Second-order bounds on the number of promoted electrons in fluorosilane

Fluorosilane, H₃SiF, has Si–F in that order along the threefold axis z, and one H in the yz plane. It has Si–H = 1.49 Å, Si–F = 1.63 Å and ∠HSiF = 109°. Ĥ is the Coulomb Hamiltonian of 14 electrons (12 more are frozen) in 9 orbitals: 5a₁² 6a₁² 2e⁴ 7a₁² 3e⁴ of Hartree–Fock (RHF) in cc-pVDZ, and the lowest 2 of the 4 virtual combinations closest to the STO-3G space. Its rounded integrals define a finite-basis problem, not the continuum one. Energies are in Eh, with totals counted from E(RHF) = −390.162 Eh. The Fock levels are 5a₁ −1.577 (90% on F), 6a₁ −0.769 (43% on F), 2e −0.655 (89% on F), 7a₁ −0.632 (44% on F), 3e −0.490 (64% on H), 8a₁ 0.379 (66% on Si) and 9a₁ 0.433 (61% on Si). Percentages are uncertified weights of orbitals on sets of like atoms and, below, of vectors in excitations i → a of the RHF determinant (only the largest are listed).

ψ is the lowest of 302 ¹A′ states (in Cs), and A is the number of promoted electrons, the total occupation of the orbitals that RHF leaves empty. Operators are projected on these states. Enclose ⟨A⟩ in ψ with a width quadratic in the error of the trial states φ: Ritz vectors in the Hartree–Fock determinant's Krylov spaces. A sharp floor under the second level may be used. Bounds are rounded outwards. Widths are taken from the printed bounds; other table entries, intermediate steps and diagnostics use unrounded values.

As exceptions, shares of the width and ratios quoted in the text come from the printed numbers. The bound s on the sine of φ's angle to ψ is rounded up.

The one-electron matrix of A has the rounded eigenvalues 0 (×7), 1 (×2). Filling the unrounded ones from either end with 7 pairs gives A₋ = 0 ≤ A ≤ A₊ = 4. The second ¹A′ level (55% 3e → 8a₁), rounded down, is β = 0.514. A verified Cholesky factorization of Ĥ − β plus a rank-one term proves that only ψ lies below it (this step needs the whole matrix, and is not timed below). Let E and a be the means in φ, r = (Ĥ − E)φ, σ = ‖r‖ and f = (A − a)φ. By Temple and Eckart, the sine of φ's angle to ψ is at most s = σ/√(σ² + (β − E)²).

For x ⊥ φ, subtracting [Ĥ, |x⟩⟨φ| − |φ⟩⟨x|] from A leaves ⟨A⟩ unchanged since ψ is an eigenstate (the hypervirial theorem). In φ, the mean becomes a′ = a − 2⟨r, x⟩ and the spread ρ = ‖f − Kx‖, where K is Ĥ − E projected off φ. Splitting ψ along and across φ then puts ⟨A⟩ between a′ ∓ 2sρ + s²(A∓ − a′ ∓ 2σ‖x‖), and solving Kx ≈ f removes the term linear in s.

Krylov 4 has E = −0.0172 and σ = 0.01229, so s = 0.01229/√(0.01229² + 0.5312²) ≈ 0.0232. It has a = 0.02036, ‖f‖ = 0.2010 and ⟨r, f⟩ = 7.02×10⁻⁵. On f, K has mean 1.6986 and root mean square 1.7626, so the best multiple is x = (1.6986/1.7626²) f = 0.547 f, with ρ = 0.2010×√(1 − (1.6986/1.7626)²) ≈ 0.0537. With x minimizing ρ among m vectors f, Kf, …:
m | ms | ρ | ‖x‖ | a′ | 2sρ | lower | upper
0 | – | 0.201 | 0 | 0.02036 | 0.00930 | 0.011 | 0.032
1 | 1 | 0.0537 | 0.110 | 0.02028 | 0.00248 | 0.0177 | 0.0249
2 | 5 | 0.0235 | 0.123 | 0.02038 | 0.00109 | 0.0192 | 0.0236
4 | 8 | 0.00780 | 0.130 | 0.02057 | 0.000361 | 0.0201 | 0.0231
8 | 13 | 0.000464 | 0.132 | 0.02067 | 2.15×10⁻⁵ | 0.0206 | 0.0229
16 | 18 | 2.64×10⁻⁶ | 0.132 | 0.02067 | 1.22×10⁻⁷ | 0.0206 | 0.0228

At m = 8 the bounds are 0.02067 − 2.15×10⁻⁵ − 0.000535×(0.021 + 0.0033) and 0.02067 + 2.15×10⁻⁵ + 0.000535×(3.979 + 0.0033). The two terms in ρ are then 1.9% of the width, against 89% at m = 0. The last x is 16% 3e² → 8a₁ 9a₁, 16% 3e² → 9a₁² and 14% 7a₁² → 8a₁², and its largest contributions to a′ − a are 0.00022 (6a₁ → 8a₁), 0.00017 (3e² → 8a₁ 9a₁) and −0.00014 (6a₁² → 8a₁²).

Diagonalization gives 0.020767, from which these errors are counted. Each row uses the first m within 15% of its best width, and the last column divides its width by 0.0208, the distance from RHF's 0 to the uncertified true 0.0208 (A₋ or A₊ marks a bound no better than that):
φ | dimension | σ | s | error of a | of the last a′ | width at m = 0 | m used | lower | upper | relative width
RHF | 1 | 0.176 | 0.324 | −0.021 | −0.021 | 0.42 | 0 | A₋ | 0.42 | 20
Krylov 2 | 2 | 0.0598 | 0.113 | −0.0051 | −0.0018 | 0.11 | 4 | 0.017 | 0.071 | 2.6
Krylov 4 | 4 | 0.0123 | 0.0232 | −0.00041 | −9.7×10⁻⁵ | 0.021 | 8 | 0.0206 | 0.0229 | 0.11
Krylov 6 | 6 | 0.00317 | 0.00596 | −3.2×10⁻⁶ | −4.9×10⁻⁶ | 0.0051 | 8 | 0.02075 | 0.02091 | 0.0077
Krylov 8 | 8 | 0.00109 | 0.00206 | 1.1×10⁻⁶ | −5.5×10⁻⁷ | 0.0018 | 16 | 0.020766 | 0.020784 | 0.00087

For RHF the commutator gains less than 15%. From Krylov 2 to Krylov 8, s falls 55-fold, the plain width 61-fold and the corrected one 3000-fold. Every other configuration has A ≥ 1, so the RHF determinant has a weight of at least 0.979216 in ψ. The largest changes of occupation from RHF are 6a₁ −0.005, 7a₁ −0.007, 3e −0.007, 8a₁ +0.012 and 9a₁ +0.008 (uncertified).

Changing Si–F from 1.63 Å, with new orbitals, Krylov 8 gives:
Si–F | RHF | range | s | m | ρ | a′ | lower | upper
1.90 Å | 0 | [0, 4] | 0.0052 | 16 | 6.5×10⁻⁶ | 0.03263 | 0.03262 | 0.03274
2.20 Å | 0 | [0, 4] | 0.014 | 16 | 1.5×10⁻⁵ | 0.05290 | 0.05288 | 0.05365
2.60 Å | 0 | [0, 4] | 0.050 | 16 | 4.2×10⁻⁵ | 0.0915 | 0.0912 | 0.1012

So ⟨A⟩ rises at each step from 1.63 Å to 2.60 Å.